The best order of 8 unequal parallel dipoles in a linear harmonic trap

8 classical particles move on the x axis: 1 of kind A (moment q = 1, trap energy x²), 5 of kind B (moment q = 1, trap energy 1.5x²) and 2 of kind C (moment q = 4, trap energy 0.5x²). A pair at distance r adds qq′/r³. Find the order in the ground state, and enclose its energy E₀.

Bounds, including the cost of other orders, are rounded outwards (lower ones down, upper ones up), and the closest rival's energy down and its slack up. Percentages come from the printed bounds.

Clusters first. Write each trap energy as kx²/2. The k total 19, so Lagrange's identity bounds the trap energy below by Σ_pairs kk′r²/38, and each pair can be minimized alone.
pair | number | energy | best r | minimum
AB | 5 | (3/19)r² + 1/r³ | 1.569 | 0.6476
AC | 2 | (1/19)r² + 4/r³ | 2.579 | 0.5833
BB | 10 | (9/38)r² + 1/r³ | 1.447 | 0.8260
BC | 10 | (3/38)r² + 4/r³ | 2.378 | 0.7439
CC | 1 | (1/38)r² + 16/r³ | 3.908 | 0.6700
So E₀ ≥ 20.77. The sum of a triple's three such pair energies has the minimum (certified as below) ABB 2.689 (×10), ABC 2.192 (×10), CAC 1.933 (×1), BBB 3.272 (×10), BBC 2.642 (×20), CBC 2.210 (×5). Each pair lies in 6 triples, and dividing the total by 6 gives E₀ ≥ 24.55. The 70 clusters of 4, divided by 15, give 28.10. The 56 clusters of 5, divided by 20, give 31.50.

In a fixed order each pair energy is convex in x′ − x, so it lies above its tangent at trial positions, a constant force 3qq′/r⁴. The particles then decouple. With G the net force on one from the others, minimizing kx²/2 − Gx gives E ≥ E_trial − Σ (kx − G)²/(2k) for that whole order. Take CABBBBBC at −3.49, −2.04, −1.21, −0.46, 0.27, 1.01, 1.81, 3.28. For each later particle, a row gives the distance, the pair energy and the force on that particle.
C₁ | 1.45, 1.312, 2.715 | 2.28, 0.337, 0.444 | 3.03, 0.144, 0.142 | 3.76, 0.075, 0.06 | 4.5, 0.044, 0.029 | 5.3, 0.027, 0.015 | 6.77, 0.052, 0.023
A₂ | 0.83, 1.749, 6.321 | 1.58, 0.254, 0.481 | 2.31, 0.081, 0.105 | 3.05, 0.035, 0.035 | 3.85, 0.018, 0.014 | 5.32, 0.027, 0.015
B₃ | 0.75, 2.37, 9.481 | 1.48, 0.308, 0.625 | 2.22, 0.091, 0.124 | 3.02, 0.036, 0.036 | 4.49, 0.044, 0.03
B₄ | 0.73, 2.571, 10.564 | 1.47, 0.315, 0.642 | 2.27, 0.085, 0.113 | 3.74, 0.076, 0.061
B₅ | 0.74, 2.468, 10.004 | 1.54, 0.274, 0.533 | 3.01, 0.147, 0.146
B₆ | 0.8, 1.953, 7.324 | 2.27, 0.342, 0.452
B₇ | 1.47, 1.259, 2.57
particle | G | kx | slack
C₁ | −3.428 | −3.49 | 0.0019
A₂ | −4.256 | −4.08 | 0.0077
B₃ | −3.531 | −3.63 | 0.0016
B₄ | −1.276 | −1.38 | 0.0018
B₅ | 0.671 | 0.81 | 0.0032
B₆ | 3.058 | 3.03 | 0.00013
B₇ | 5.465 | 5.43 | 0.00020
C₈ | 3.297 | 3.28 | 0.00014
The rows' pair energies sum to 1.991 + 2.164 + 2.849 + 3.047 + 2.889 + 2.295 + 1.259, and the trap adds 24.698. The minimum for CABBBBBC is therefore in [41.175, 41.193].

trial for CABBBBBC | lower | upper | gap/E₀
equal spacing 1 from −3.6, matched to the equilibrium | −140 | 51 | 464%
equilibrium rounded to 0.1 | 25 | 42 | 41%
equilibrium rounded to 0.01 | 41.175 | 41.193 | 0.044%
equilibrium rounded to 0.001 | 41.19147 | 41.19195 | 0.0012%
Measured from the final upper bound, the cluster bounds leave 50%, 40%, 32% and 24%.

The closest rival, CBABBBBC, taken at −3.41, −1.95, −1.17, −0.42, 0.3, 1.04, 1.84, 3.31, has the unbalanced forces 0.009, −0.346, 0.605, −0.561, 0.402, −0.038, −0.05, −0.011, so it can't go below its energy less its slack, 42.483 − 0.192 = 42.291. Certifying all 84 orders (up to reflection) at their equilibria, in interval arithmetic, took 0.2 s. The table has the lowest 14 and the highest two.
rank | order | spacings | E, at least
1 | CABBBBBC | 1.44, 0.83, 0.75, 0.73, 0.74, 0.80, 1.47 | 41.19194
2 | CBABBBBC | 1.46, 0.79, 0.74, 0.72, 0.74, 0.80, 1.47 | 42.48
3 | CBBABBBC | 1.46, 0.79, 0.73, 0.72, 0.73, 0.80, 1.47 | 43.04
4 | ABBBBBCC | 0.90, 0.77, 0.73, 0.73, 0.76, 1.21, 1.84 | 46.36
5 | BABBBBCC | 0.82, 0.76, 0.72, 0.72, 0.76, 1.21, 1.84 | 48.11
6 | BBBBBACC | 0.84, 0.75, 0.72, 0.73, 0.77, 1.19, 1.83 | 48.14
7 | ACBBBBBC | 1.16, 1.13, 0.74, 0.72, 0.73, 0.79, 1.47 | 48.26
8 | BBABBBCC | 0.83, 0.74, 0.72, 0.72, 0.76, 1.21, 1.84 | 48.99
9 | BBBBABCC | 0.83, 0.75, 0.72, 0.72, 0.75, 1.20, 1.83 | 49.01
10 | BBBABBCC | 0.83, 0.74, 0.71, 0.72, 0.75, 1.21, 1.84 | 49.27
11 | BCBBBBAC | 1.08, 1.07, 0.73, 0.72, 0.74, 0.83, 1.43 | 51.28
12 | BCBBBABC | 1.08, 1.07, 0.72, 0.71, 0.73, 0.78, 1.45 | 52.66
13 | BBBBBCAC | 0.83, 0.74, 0.71, 0.72, 1.06, 1.09, 1.42 | 52.72
14 | BCABBBBC | 1.07, 1.06, 0.73, 0.71, 0.73, 0.79, 1.46 | 52.99
83 | BABCCBBB | 0.77, 0.72, 0.92, 1.27, 0.92, 0.70, 0.79 | 80.43
84 | BBACCBBB | 0.78, 0.69, 0.92, 1.27, 0.92, 0.70, 0.79 | 81.84
The first equilibrium's energy is at most 41.19195. So 41.19194 ≤ E₀ ≤ 41.19195, and the ground state is CABBBBBC. Any inequivalent order costs at least 1.2 more, about 2.9% of E₀.